The Neumann gap of a polyomino of 17 squares

· · · · A · · ·
· · B · C D E F
G H I J K L · ·
M · N O P · · ·
· · · · Q · · ·

With ∂ψ/∂n = 0 on the boundary of these 17 unit squares, the continuum −∇² has λ₁ = 0. Bound λ₂. Does the Payne–Weinberger bound for convex regions survive?

Bounds are rounded outwards (lower ones down, upper ones up). Widths come from the printed bounds.

Let m be the mean of ψ on a square. Over adjacent pairs, Σ(m − m′)² ≤ ∫|∇ψ|², and the variance within the squares is at most ∫|∇ψ|²/π². Adding the variances between and within them gives 1/λ₂ ≤ 1/a + 1/π², where a is the gap of the squares' graph Laplacian.

Dropping DL, IN and JO leaves a tree. Join every pair of squares by its path. By Cauchy–Schwarz, 17/a is at most the largest total length of the paths through one link.

link | smaller side | sizes | each side's summed distances to it | total length
JK | BGHIJM | 6, 11 | 12, 21 | 6×11 + 11×12 + 6×21 = 324
IJ | BGHIM | 5, 12 | 7, 32 | 5×12 + 12×7 + 5×32 = 304
CK | ACDEF | 5, 12 | 7, 27 | 5×12 + 12×7 + 5×27 = 279
KP | NOPQ | 4, 13 | 4, 31 | 4×13 + 13×4 + 4×31 = 228
HI | GHM | 3, 14 | 3, 45 | 3×14 + 14×3 + 3×45 = 219
CD | DEF | 3, 14 | 3, 40 | 3×14 + 14×3 + 3×40 = 204
GH | GM | 2, 15 | 1, 59 | 2×15 + 15×1 + 2×59 = 163
DE | EF | 2, 15 | 1, 54 | 2×15 + 15×1 + 2×54 = 153
OP | NO | 2, 15 | 1, 45 | 2×15 + 15×1 + 2×45 = 135
GM | M | 1, 16 | 0, 74 | 16 + 74 = 90
EF | F | 1, 16 | 0, 69 | 16 + 69 = 85
NO | N | 1, 16 | 0, 60 | 16 + 60 = 76
BI | B | 1, 16 | 0, 50 | 16 + 50 = 66
PQ | Q | 1, 16 | 0, 47 | 16 + 47 = 63
AC | A | 1, 16 | 0, 45 | 16 + 45 = 61
KL | L | 1, 16 | 0, 38 | 16 + 38 = 54

So a ≥ 17/324 and λ₂ ≥ 0.0521. The full Laplacian has the diagonal (1, 1, 3, 3, 2, 1, 2, 2, 4, 3, 4, 2, 1, 2, 3, 3, 1). With 0.119 taken off it, the pivots are 0.881, 0.881, 1.75, 2.31, 1.45, 0.190, 1.88, 1.35, 2.00, 2.38, 2.55, −0.147, 0.062, 0.739, 1.45, 1.55, 0.236. Only L's is negative, so a > 0.119 and λ₂ ≥ 0.117. From above, try a bilinear ψ with these corner values:

  ·   ·   ·   · −12 −12   ·   ·   ·
  ·   ·  10  11 −11 −12 −15 −19 −21
 22  19  12   7  −5 −10 −14 −19 −21
 23  21  11   5  −1  −6 −10   ·   ·
 24  24   7   5  −1  −2   ·   ·   ·
  ·   ·   ·   ·  −1  −1   ·   ·   ·

Summed from A to Q, ∫|∇ψ|² = (4 + 66 + 166 + 88 + 124 + 24 + 52 + 444 + 196 + 528 + 246 + 192 + 34 + 136 + 216 + 94 + 4)/6 = 1307/3, ∫ψ² = (4972 + 3624 + 3328 + 5896 + 10162 + 14412 + 16282 + 9150 + 2854 + 336 + 1212 + 3696 + 19060 + 1828 + 252 + 268 + 58)/36 = 48695/18 and ∫ψ = −3/4. Without its mean, ψ gives λ₂ ≤ 0.162. On triangles of diameter h, Crouzeix–Raviart elements with Liu's correction, and conforming linear ones, give these lower and upper bounds:

h | edges | lower | upper | width/upper | time
1 | 117 | 0.127 | 0.164 | 23% | 10 ms
1/2 | 438 | 0.137 | 0.152 | 9.9% | 20 ms
1/4 | 1692 | 0.1414 | 0.1470 | 3.8% | 40 ms
1/8 | 6648 | 0.1430 | 0.1453 | 1.6% | 0.3 s (also bounding λ₃ to λ₆)

The farthest corners are 8 apart across and 3 in height. For a convex region, Payne and Weinberger would give λ₂ ≥ π²/73 = 0.135. Here it happens to hold, since λ₂ ≥ 0.1430.